A lower bound worked in full for phosphorane (PH₅), (4e, 4o)

The model geometry is D3h, with these bond lengths in Å: P–H1, P–H2, P–H4 1.43; P–H3, P–H5 1.49. H is the Coulomb Hamiltonian of 4 electrons in the 4 natural orbitals of a ¹A₁ CASSCF/def2-SVP solution, with 8 inner orbitals (5 a₁, 2 b₁, 1 b₂) kept full.

Orbitals (C2v labels; main atomic weights):
1 (b₂): σ(P–H3, P–H5); P 3p 55%, H3/H5 1s 44%
2 (a₁): mixed; H3/H5 1s 75%, H1/H2/H4 1s 11%
3 (b₂): σ*(P–H3, P–H5); H3/H5 1s 55%, P 3p 44%
4 (a₁): σ*(P–H); P 3s 29%, H1/H2/H4 1s 23%, non-valence 26%

With E_pq = Σ_σ a†_pσ a_qσ, and leaving out the constant energy of the nuclei and inner orbitals, H = Σ h_pq E_pq + ½ Σ (pq|rs)(E_pq E_rs − δ_qr E_ps). The integrals below, rounded to whole millihartrees (mEh), define this finite model, whose lower bounds say nothing about the continuum. Those not related to them by permutation symmetry are zero.
h₁₁ = −1620, h₂₂ = −1439, h₃₃ = −914, h₄₄ = −798, h₁₃ = 47, h₂₄ = −21
(11|11) = 425, (22|22) = 398, (33|33) = 447, (44|44) = 407, (11|22) = 405, (11|33) = 422, (11|44) = 403, (22|33) = 408, (22|44) = 389, (33|44) = 421
(12|12) = 181, (13|13) = 82, (14|14) = 56, (23|23) = 84, (24|24) = 73, (34|34) = 165
(11|13) = −8, (11|24) = 10, (12|14) = 31, (12|23) = 77, (12|34) = 163, (13|22) = 19, (13|24) = 74, (13|33) = 8, (13|44) = −6, (14|23) = 64, (14|34) = 33, (22|24) = 31, (23|34) = 77, (24|33) = 29, (24|44) = 10

Enclose its lowest singlet energy E by a trial state and a certificate short enough to check.

Energy bounds are rounded outwards (lower ones down, upper ones up), and floors on eigenvalues and the certificate's constant are rounded down. Gaps come from the printed energies.

The determinant Φ with occupations |2200⟩ has E₀ = 2h₁₁ + 2h₂₂ + (11|11) + (22|22) + 4(11|22) − 2(12|12) = −4037. These orthogonal functions have its spin:
E₃₂²Φ/2, with coupling to Φ (23|23) = 84, lies −2h₂₂ + 2h₃₃ − (22|22) + (33|33) − 4(11|22) + 4(11|33) + 2(12|12) − 2(13|13) = 1365 above it
E₃₁E₄₂Φ, with squared norm 4 and coupling to Φ 4(13|24) − 2(14|23) = 168
E₃₁²Φ/2, with coupling to Φ (13|13) = 82
E₄₂²Φ/2, with coupling to Φ (24|24) = 73
E₄₁²Φ/2, with coupling to Φ (14|14) = 56
On Φ and these, H − E₀ has the lower triangle [0; 84, 1365; 168, −454, 6504; 82, 181, −30, 1640; 73, 165, −30, 0, 1533; 56, 0, −454, 165, 181, 1778]. The coefficients 1, −0.06, −0.03, −0.04, −0.04, −0.03 give E ≤ −4037 − 18.5798/1.0113 ≤ −4055.37. Full CI, which is numerically exact, gives E ≤ −4066.627, so the correlation energy E₀ − E is 29.627 mEh.

On 4 electrons, H is a sum over pairs of K = (h + h′)/3 + v, where h and h′ act on the pair's two electrons and v is their repulsion. A singlet has on average 3 singlet and 3 triplet pairs. Each costs at least K's lowest eigenvalue for its spin (the D condition). The normalized pair 11 has 2×(−1620)/3 + 425 = −655.0, and 12 has (−1620 − 1439)/3 + 405 ± 181. Here are K's blocks, as rounded lower triangles, each with a floor on its eigenvalues that was proved by exact elimination.
Singlet 11, 13, 22, 24, 33, 44: [−655.0; 10.8, −340.7; 181.0, 108.9, −561.3; 43.8, 227.0, 33.9, −283.7; 82.0, 33.5, 84.0, 108.9, −162.3; 56.0, 46.7, 73.0, 4.2, 165.0, −125.0] ≥ −807.1
Singlet 12, 14, 23, 34: [−433.7; 34.0, −347.0; 111.7, 237.0, −292.3; 138.0, 42.7, 99.0, 15.3] ≥ −578.3
Triplet 12, 14, 23, 34: [−795.7; −28.0, −459.0; 42.3, 89.0, −460.3; 10.0, −23.3, 55.0, −314.7] ≥ −805.6
Triplet 13, 24: [−504.7; 99.0, −429.7] ≥ −573.1
So E ≥ −3×807.1 − 3×805.6 = −4838.1, a gap of 2604% of the correlation energy.

Holes give the Q condition. The full shell has the Fock elements F₁₁ = −1620 + 425 + 2×405 − 181 + 2×422 − 82 + 2×403 − 56 = 946, F₂₂ = −1439 + 398 + 2×405 − 181 + 2×408 − 84 + 2×389 − 73 = 1025, F₃₃ = −914 + 447 + 2×422 − 82 + 2×408 − 84 + 2×421 − 165 = 1704, F₄₄ = −798 + 407 + 2×403 − 56 + 2×389 − 73 + 2×421 − 165 = 1741, F₁₃ = −37 and F₂₄ = −10, and the energy tr(h + F) = 645. Its 4 holes have −F for h and the same repulsion, and form 3 singlet and 3 triplet pairs.
Singlet 11, 13, 22, 24, 33, 44: [−205.7; 6.1, −379.3; 181.0, 108.9, −285.3; 43.8, 227.0, 48.6, −460.0; 82.0, 28.8, 84.0, 108.9, −689.0; 56.0, 46.7, 73.0, 18.9, 165.0, −753.7] ≥ −901.9
Singlet 12, 14, 23, 34: [−71.0; 44.3, −436.7; 108.3, 237.0, −417.7; 138.0, 39.3, 109.3, −562.3] ≥ −686.7
Triplet 12, 14, 23, 34: [−433.0; −17.7, −548.7; 45.7, 89.0, −585.7; 10.0, −26.7, 44.7, −892.3] ≥ −903.3
Triplet 13, 24: [−543.3; 99.0, −606.0] ≥ −678.6
So E ≥ 645 − 3×901.9 − 3×903.3 = −4770.6, a gap of 2376%.

Subtracting squares first does better. Let γ_pq = ⟨E_pq⟩ and Γ_pq,rs = Σ_στ ⟨a†_pσ a†_qτ a_sτ a_rσ⟩ = Γ_qp,sr = Γ_rs,pq in a real state, so that ⟨H⟩ = Σ h_pq γ_pq + ½ Σ (pr|qs) Γ_pq,rs. ‖B‖² is ⟨B†B⟩ summed over any spin components, P†_pq = a†_p↑a†_q↓ + a†_q↑a†_p↓ (one term if p = q), and σ_pq = a†_p σ a_q with Pauli's matrices.
s₁ = ‖P†₁₂ + 0.36P†₂₃ + 0.1P†₃₄‖² = 2.2792 − γ₁₁ − 1.1296γ₂₂ − 0.1396γ₃₃ − 0.01γ₄₄ − 0.72γ₁₃ − 0.072γ₂₄ + Γ₁₂,₁₂ + Γ₁₂,₂₁ + 0.1296Γ₂₃,₂₃ + 0.1296Γ₂₃,₃₂ + 0.01Γ₃₄,₃₄ + 0.01Γ₃₄,₄₃ + 0.72Γ₁₂,₂₃ + 0.72Γ₁₂,₃₂ + 0.2Γ₁₂,₃₄ + 0.2Γ₁₂,₄₃ + 0.072Γ₂₃,₃₄ + 0.072Γ₂₃,₄₃
s₂ = ‖P†₂₂ + 0.95P†₁₁ + 0.13P†₃₃ + 0.09P†₄₄‖² = 1.9275 − 0.9025γ₁₁ − γ₂₂ − 0.0169γ₃₃ − 0.0081γ₄₄ + 0.45125Γ₁₁,₁₁ + 0.5Γ₂₂,₂₂ + 0.00845Γ₃₃,₃₃ + 0.00405Γ₄₄,₄₄ + 0.95Γ₁₁,₂₂ + 0.1235Γ₁₁,₃₃ + 0.0855Γ₁₁,₄₄ + 0.13Γ₂₂,₃₃ + 0.09Γ₂₂,₄₄ + 0.0117Γ₃₃,₄₄
s₃ = ‖P†₁₃ + 0.85P†₂₂ + 0.64P†₂₄ + 0.06P†₃₃‖² = 3.5453 − γ₁₁ − 1.1321γ₂₂ − 1.0036γ₃₃ − 0.4096γ₄₄ − 0.12γ₁₃ − 1.088γ₂₄ + Γ₁₃,₁₃ + Γ₁₃,₃₁ + 0.36125Γ₂₂,₂₂ + 0.4096Γ₂₄,₂₄ + 0.4096Γ₂₄,₄₂ + 0.0018Γ₃₃,₃₃ + 1.7Γ₁₃,₂₂ + 1.28Γ₁₃,₂₄ + 0.12Γ₁₃,₃₃ + 1.28Γ₁₃,₄₂ + 1.088Γ₂₂,₂₄ + 0.051Γ₂₂,₃₃ + 0.0768Γ₂₄,₃₃
s₄ = ‖P†₁₃ + 0.76P†₁₁ + 0.55P†₂₄ + 0.05P†₃₃‖² = 3.1851 − 1.5776γ₁₁ − 0.3025γ₂₂ − 1.0025γ₃₃ − 0.3025γ₄₄ − 1.62γ₁₃ + 0.2888Γ₁₁,₁₁ + Γ₁₃,₁₃ + Γ₁₃,₃₁ + 0.3025Γ₂₄,₂₄ + 0.3025Γ₂₄,₄₂ + 0.00125Γ₃₃,₃₃ + 1.52Γ₁₁,₁₃ + 0.836Γ₁₁,₂₄ + 0.038Γ₁₁,₃₃ + 1.1Γ₁₃,₂₄ + 0.1Γ₁₃,₃₃ + 1.1Γ₁₃,₄₂ + 0.055Γ₂₄,₃₃
s₅ = ‖P†₁₂ + 0.39P†₁₄ + 0.1P†₃₄‖² = 2.3242 − 1.1521γ₁₁ − γ₂₂ − 0.01γ₃₃ − 0.1621γ₄₄ − 0.078γ₁₃ − 0.78γ₂₄ + Γ₁₂,₁₂ + Γ₁₂,₂₁ + 0.1521Γ₁₄,₁₄ + 0.1521Γ₁₄,₄₁ + 0.01Γ₃₄,₃₄ + 0.01Γ₃₄,₄₃ + 0.78Γ₁₂,₁₄ + 0.2Γ₁₂,₃₄ + 0.78Γ₁₂,₄₁ + 0.2Γ₁₂,₄₃ + 0.078Γ₁₄,₃₄ + 0.078Γ₁₄,₄₃
s₆ = ‖σ₃₄ + 0.98σ₁₂ + 0.86σ₄₃ + 0.61σ₂₁‖² = 1.1163γ₁₁ + 2.8812γ₂₂ + 2.2188γ₃₃ + 3γ₄₄ − 2.665Γ₁₂,₁₂ − 1.3325Γ₁₂,₂₁ − 3.4792Γ₃₄,₃₄ − 1.7396Γ₃₄,₄₃ − 3.5868Γ₁₁,₂₂ − 2.9056Γ₁₃,₂₄ − 5.8112Γ₁₃,₄₂ − 3.0092Γ₁₄,₂₃ − 6.0184Γ₁₄,₃₂ − 5.16Γ₃₃,₄₄
s₇ = ‖E₂₄ + 0.6E₁₃ + 0.12E₃₁ + 0.09E₄₂‖² = 0.0144γ₁₁ + 0.0081γ₂₂ + 0.36γ₃₃ + γ₄₄ + 0.3744Γ₁₃,₃₁ + 1.0081Γ₂₄,₄₂ + 0.144Γ₁₁,₃₃ + 0.348Γ₁₂,₃₄ + 1.2216Γ₁₄,₃₂ + 0.18Γ₂₂,₄₄
s₈ = ‖E₂₃ + 0.94E₁₄ + 0.09E₃₂ + 0.06E₄₁‖² = 0.0036γ₁₁ + 0.0081γ₂₂ + γ₃₃ + 0.8836γ₄₄ + 0.8872Γ₁₄,₄₁ + 1.0081Γ₂₃,₃₂ + 0.1128Γ₁₁,₄₄ + 0.2892Γ₁₂,₄₃ + 1.8908Γ₁₃,₄₂ + 0.18Γ₂₂,₃₃
s₉ = ‖σ₁₂ − 0.78σ₃₄ − 0.67σ₄₃ + 0.62σ₂₁‖² = 1.1532γ₁₁ + 3γ₂₂ + 1.3467γ₃₃ + 1.8252γ₄₄ − 2.7688Γ₁₂,₁₂ − 1.3844Γ₁₂,₂₁ − 2.1146Γ₃₄,₃₄ − 1.0573Γ₃₄,₄₃ − 3.72Γ₁₁,₂₂ + 2.3072Γ₁₃,₂₄ + 4.6144Γ₁₃,₄₂ + 2.3908Γ₁₄,₂₃ + 4.7816Γ₁₄,₃₂ − 3.1356Γ₃₃,₄₄

In ⟨H⟩ − 205s₁ − 264.8s₂ − 85s₃ − 61s₄ − 72.5s₅ − 19.6s₆ − 101s₇ − 56s₈ − s₉, these coefficients change:
constant: −2.2792×205 − 1.9275×264.8 − 3.5453×85 − 3.1851×61 − 2.3242×72.5 ≥ −1641.79
γ₁₁: −1620 + 205 + 0.9025×264.8 + 85 + 1.5776×61 + 1.1521×72.5 − 1.1163×19.6 − 0.0144×101 − 0.0036×56 − 1.1532×1 ≈ −935.95
γ₂₂: −1439 + 1.1296×205 + 264.8 + 1.1321×85 + 0.3025×61 + 72.5 − 2.8812×19.6 − 0.0081×101 − 0.0081×56 − 3×1 ≈ −816.19
γ₃₃: −914 + 0.1396×205 + 0.0169×264.8 + 1.0036×85 + 1.0025×61 + 0.01×72.5 − 2.2188×19.6 − 0.36×101 − 56 − 1.3467×1 ≈ −870.92
γ₄₄: −798 + 0.01×205 + 0.0081×264.8 + 0.4096×85 + 0.3025×61 + 0.1621×72.5 − 3×19.6 − 101 − 0.8836×56 − 1.8252×1 ≈ −939.89
γ₁₃: 94 + 0.72×205 + 0.12×85 + 1.62×61 + 0.078×72.5 ≈ 356.28
γ₂₄: −42 + 0.072×205 + 1.088×85 + 0.78×72.5 = 121.79
Γ₁₁,₁₁: 212.5 − 0.45125×264.8 − 0.2888×61 ≈ 75.39
Γ₁₂,₁₂: 405 − 205 − 72.5 + 2.665×19.6 + 2.7688×1 ≈ 182.5
Γ₁₂,₂₁: 181 − 205 − 72.5 + 1.3325×19.6 + 1.3844×1 ≈ −69
Γ₁₃,₁₃: 422 − 85 − 61 = 276
Γ₁₃,₃₁: 82 − 85 − 61 − 0.3744×101 ≈ −101.81
Γ₁₄,₁₄: 403 − 0.1521×72.5 ≈ 391.97
Γ₁₄,₄₁: 56 − 0.1521×72.5 − 0.8872×56 ≈ −4.71
Γ₂₂,₂₂: 199 − 0.5×264.8 − 0.36125×85 ≈ 35.89
Γ₂₃,₂₃: 408 − 0.1296×205 ≈ 381.43
Γ₂₃,₃₂: 84 − 0.1296×205 − 1.0081×56 ≈ 0.98
Γ₂₄,₂₄: 389 − 0.4096×85 − 0.3025×61 ≈ 335.73
Γ₂₄,₄₂: 73 − 0.4096×85 − 0.3025×61 − 1.0081×101 ≈ −82.09
Γ₃₃,₃₃: 223.5 − 0.00845×264.8 − 0.0018×85 − 0.00125×61 ≈ 221.03
Γ₃₄,₃₄: 421 − 0.01×205 − 0.01×72.5 + 3.4792×19.6 + 2.1146×1 ≈ 488.53
Γ₃₄,₄₃: 165 − 0.01×205 − 0.01×72.5 + 1.7396×19.6 + 1.0573×1 ≈ 197.38
Γ₄₄,₄₄: 203.5 − 0.00405×264.8 ≈ 202.43
Γ₁₁,₁₃: −16 − 1.52×61 = −108.72
Γ₁₁,₂₂: 181 − 0.95×264.8 + 3.5868×19.6 + 3.72×1 ≈ 3.46
Γ₁₁,₂₄: 62 − 0.836×61 ≈ 11
Γ₁₁,₃₃: 82 − 0.1235×264.8 − 0.038×61 − 0.144×101 ≈ 32.44
Γ₁₁,₄₄: 56 − 0.0855×264.8 − 0.1128×56 ≈ 27.04
Γ₁₂,₁₄: 20 − 0.78×72.5 = −36.55
Γ₁₂,₂₃: 154 − 0.72×205 = 6.4
Γ₁₂,₃₂: 38 − 0.72×205 = −109.6
Γ₁₂,₃₄: 148 − 0.2×205 − 0.2×72.5 − 0.348×101 ≈ 57.35
Γ₁₂,₄₁: 62 − 0.78×72.5 = 5.45
Γ₁₂,₄₃: 128 − 0.2×205 − 0.2×72.5 − 0.2892×56 ≈ 56.3
Γ₁₃,₂₂: 154 − 1.7×85 = 9.5
Γ₁₃,₂₄: 326 − 1.28×85 − 1.1×61 + 2.9056×19.6 − 2.3072×1 ≈ 204.74
Γ₁₃,₃₃: 16 − 0.12×85 − 0.1×61 = −0.3
Γ₁₃,₄₂: 128 − 1.28×85 − 1.1×61 + 5.8112×19.6 − 1.8908×56 − 4.6144×1 ≈ −44.5
Γ₁₄,₂₃: 326 + 3.0092×19.6 − 2.3908×1 ≈ 382.59
Γ₁₄,₃₂: 148 + 6.0184×19.6 − 1.2216×101 − 4.7816×1 ≈ 137.8
Γ₁₄,₃₄: −12 − 0.078×72.5 ≈ −17.66
Γ₁₄,₄₃: 66 − 0.078×72.5 ≈ 60.35
Γ₂₂,₂₄: 62 − 1.088×85 = −30.48
Γ₂₂,₃₃: 84 − 0.13×264.8 − 0.051×85 − 0.18×56 ≈ 35.16
Γ₂₂,₄₄: 73 − 0.09×264.8 − 0.18×101 ≈ 30.99
Γ₂₃,₃₄: 154 − 0.072×205 = 139.24
Γ₂₃,₄₃: 58 − 0.072×205 = 43.24
Γ₂₄,₃₃: 154 − 0.0768×85 − 0.055×61 ≈ 144.12
Γ₃₃,₄₄: 165 − 0.0117×264.8 + 5.16×19.6 + 3.1356×1 ≈ 266.17
Sharing each, unrounded, among its equal moments gives new integrals, and a new K.
Singlet 11, 13, 22, 24, 33, 44: [−473.18; 7.10, −428.10; 3.46, 6.72, −472.34; 7.78, 80.12, 7.15, −331.72; 32.44, 83.76, 35.16, 101.91, −138.55; 27.04, 46.67, 30.99, 42.85, 266.17, −221.74] ≥ −476.37
Singlet 12, 14, 23, 34: [−470.54; 4.75, −238.02; 7.78, 260.19, −179.96; 56.83, 80.72, 111.54, 82.31] ≥ −476.38
Triplet 12, 14, 23, 34: [−332.55; −0.70, −228.60; −1.38, 122.40, −181.92; 0.52, 20.38, 27.70, −312.45] ≥ −332.67
Triplet 13, 24: [−224.47; 124.62, −167.54] ≥ −323.84
So E ≥ −1641.79 − 3×476.38 − 3×332.67 = −4068.94, a gap of 7.8%, and with the short trial state −4068.94 ≤ E ≤ −4055.37.

What each square buys, with the weights optimized afresh each time:
square | E ≥ with those up to it | E ≥ with all but it
s₁ | −4467 | −4181.2
s₂ | −4220.4 | −4420
s₃ | −4153.1 | −4126.1
s₄ | −4114.4 | −4092.4
s₅ | −4099.2 | −4099.3
s₆ | −4076.2 | −4074.9
s₇ | −4071.1 | −4076.2
s₈ | −4069.5 | −4070.9
s₉ | −4068.9 | −4069.5

A semidefinite program over all squares of aa, a†a† and a†a (DQG) certifies −4066.698 (a gap of 0.24%, in 0.05 s). Adding T1 and T2′, the sums of two squares of cubic operators whose three-electron terms cancel, gives −4066.628 (exact but for rounding).